Bottom of the lowest band, from local energies, in a tetragonal lattice with space group P4₂/mnm

A particle in the infinite continuum has H = −∇² + V, where

V = 4 C₁ + 2 C₂
C₁ = cos x cos z + cos y cos z
C₂ = sin 2x sin y + sin x sin 2y

The coordinates are the phases bᵢ·r of the cell's reciprocal basis, so ∇² = ∂x² + ∂y² + 0.75∂z², with energies in units of ħ²b₁²/2m. Reciprocal vectors G = (h, j, l) have integer entries, and |G|² = h² + j² + 0.75l². Bound the least energy E₀, which is measured from V's mean.

Bounds are rounded outwards (lower ones down, upper ones up). Percentages come from the printed numbers.

Term by term V ≥ −(4×2 + 2×2) = −12, and subdividing the cell proves V ≥ v = −8.71. To improve on E₀ ≥ −8.71, write H = (∇ + ∇S)†·(∇ + ∇S) + ε, with S real and periodic. Here ε = V + ∇²S − |∇S|² is the local energy of exp(−S). The first term is nonnegative and annihilates exp(−S), so min ε ≤ E₀ ≤ max ε (Barta).

Build S from C₁ and C₂. Each symmetrized wave C below has −∇²C = tC, so its coefficient in ∇Cᵢ·∇Cⱼ is that in CᵢCⱼ times (tᵢ + tⱼ − t)/2.

wave | t | size at most
C₁ | 1.75 | 2
C₂ | 5 | 2
C₃ = cos x cos y | 2 | 1
C₄ = sin x sin y cos z | 2.75 | 1
C₅ = cos 2z | 3 | 1
C₆ = cos 2x + cos 2y | 4 | 2
C₇ = cos x cos y cos 2z | 5 | 1
C₈ = cos 2x cos 2z + cos 2y cos 2z | 7 | 2
C₉ = sin 2x sin 2y cos z | 8.75 | 1
C₁₀ = cos 3x cos y + cos x cos 3y | 10 | 2
C₁₁ = sin 3x sin y cos z + sin x sin 3y cos z | 10.75 | 2
C₁₂ = cos 4x + cos 4y | 16 | 2
C₁₃ = cos 3x cos 3y | 18 | 1
C₁₄ = cos 4x cos 2y + cos 2x cos 4y | 20 | 2

C₁² = 1/2 + C₃ + (1/2) C₅ + (1/4) C₆ + C₇ + (1/4) C₈, so |∇C₁|² = 7/8 + (3/4) C₃ + (1/8) C₅ − (1/16) C₆ − (3/4) C₇ − (7/16) C₈
C₁C₂ = C₄ + C₉ + (1/2) C₁₁, so ∇C₁·∇C₂ = 2 C₄ − C₉ − C₁₁
C₂² = 1/2 + (1/2) C₃ − (1/4) C₆ − (1/2) C₁₀ − (1/4) C₁₂ + (1/2) C₁₃ + (1/4) C₁₄, so |∇C₂|² = 5/2 + 2 C₃ − (3/4) C₆ + (3/4) C₁₂ − 2 C₁₃ − (5/4) C₁₄

For S = s₁C₁ + s₂C₂, ε has mean −0.875 s₁² − 2.5 s₂², and its terms include C₁ times 4 − 1.75 s₁ and C₂ times 2 − 5 s₂.

The coefficients 16/7 and 0.4 would make ∇²S cancel V. Tuned for a term-by-term estimate, S = 0.4 C₂ gives
ε = −0.4 + 4 C₁ − 0.32 C₃ + 0.12 C₆ − 0.12 C₁₂ + 0.32 C₁₃ + 0.2 C₁₄.
The waves add up to at most 9.520 in size, so E₀ ≥ −9.92, which is no better than v.

Tuned for the true minimum, S = 0.85 C₁ + 0.25 C₂ gives
ε = −0.7884375 + 2.5125 C₁ + 0.75 C₂ − 0.666875 C₃ − 0.85 C₄ − 0.0903125 C₅ + 0.09203125 C₆ + 0.541875 C₇ + 0.31609375 C₈ + 0.425 C₉ + 0.425 C₁₁ − 0.046875 C₁₂ + 0.125 C₁₃ + 0.078125 C₁₄.
At (0, 0, π), ε ≈ −5.03, and subdivision proves −5.09 ≤ ε ≤ 5.1 everywhere.

Since min ε is concave in S, it can be maximized numerically, and then proved by subdivision. The listed waves join S in order of their terms' sizes in the last ε above. The shortfall is measured from the upper end of −4.1344 ≤ E₀ ≤ −4.1343, which Ritz's method and a Schur complement give in 620 fully symmetric functions (the ground state is positive, so it has that symmetry).

waves in S | rounded coefficients of C₁, C₂ | E₀ ≥ | relative shortfall | time
C₁ and C₂ | 0.85, 0.25 | −5.089 | 23% | 0.1 s
+ C₄, C₁₁ | 1.0, 0.28 | −4.715 | 14% | 1.4 s
+ C₃, C₇, C₈ | 1.3, 0.26 | −4.475 | 8.2% | 3.2 s
+ C₅, C₆, C₉, C₁₀, C₁₂, C₁₃, C₁₄ | 1.3, 0.27 | −4.323 | 4.6% | 0.8 s
+ 14 more from the previous row's ε | 1.5, 0.25 | −4.193 | 1.4% | 1.5 s

Add one wave to C₁ and C₂ and optimize again, for six of the twelve others. C₄ with a rounded coefficient of −0.23 gives E₀ ≥ −4.739 (removing 37% of the shortfall), C₇ with −0.075 gives −4.989 (10%), C₈ with 0.073 gives −4.914 (18%) and C₁₁ with 0.059 gives −4.744 (36%). C₃ and C₉ each remove little or nothing.

Second-order perturbation theory gives −4²×(1/2)/1.75 − 2²×(1/2)/5 ≈ −4.971, which is provably too low, by about 20% of |E₀|.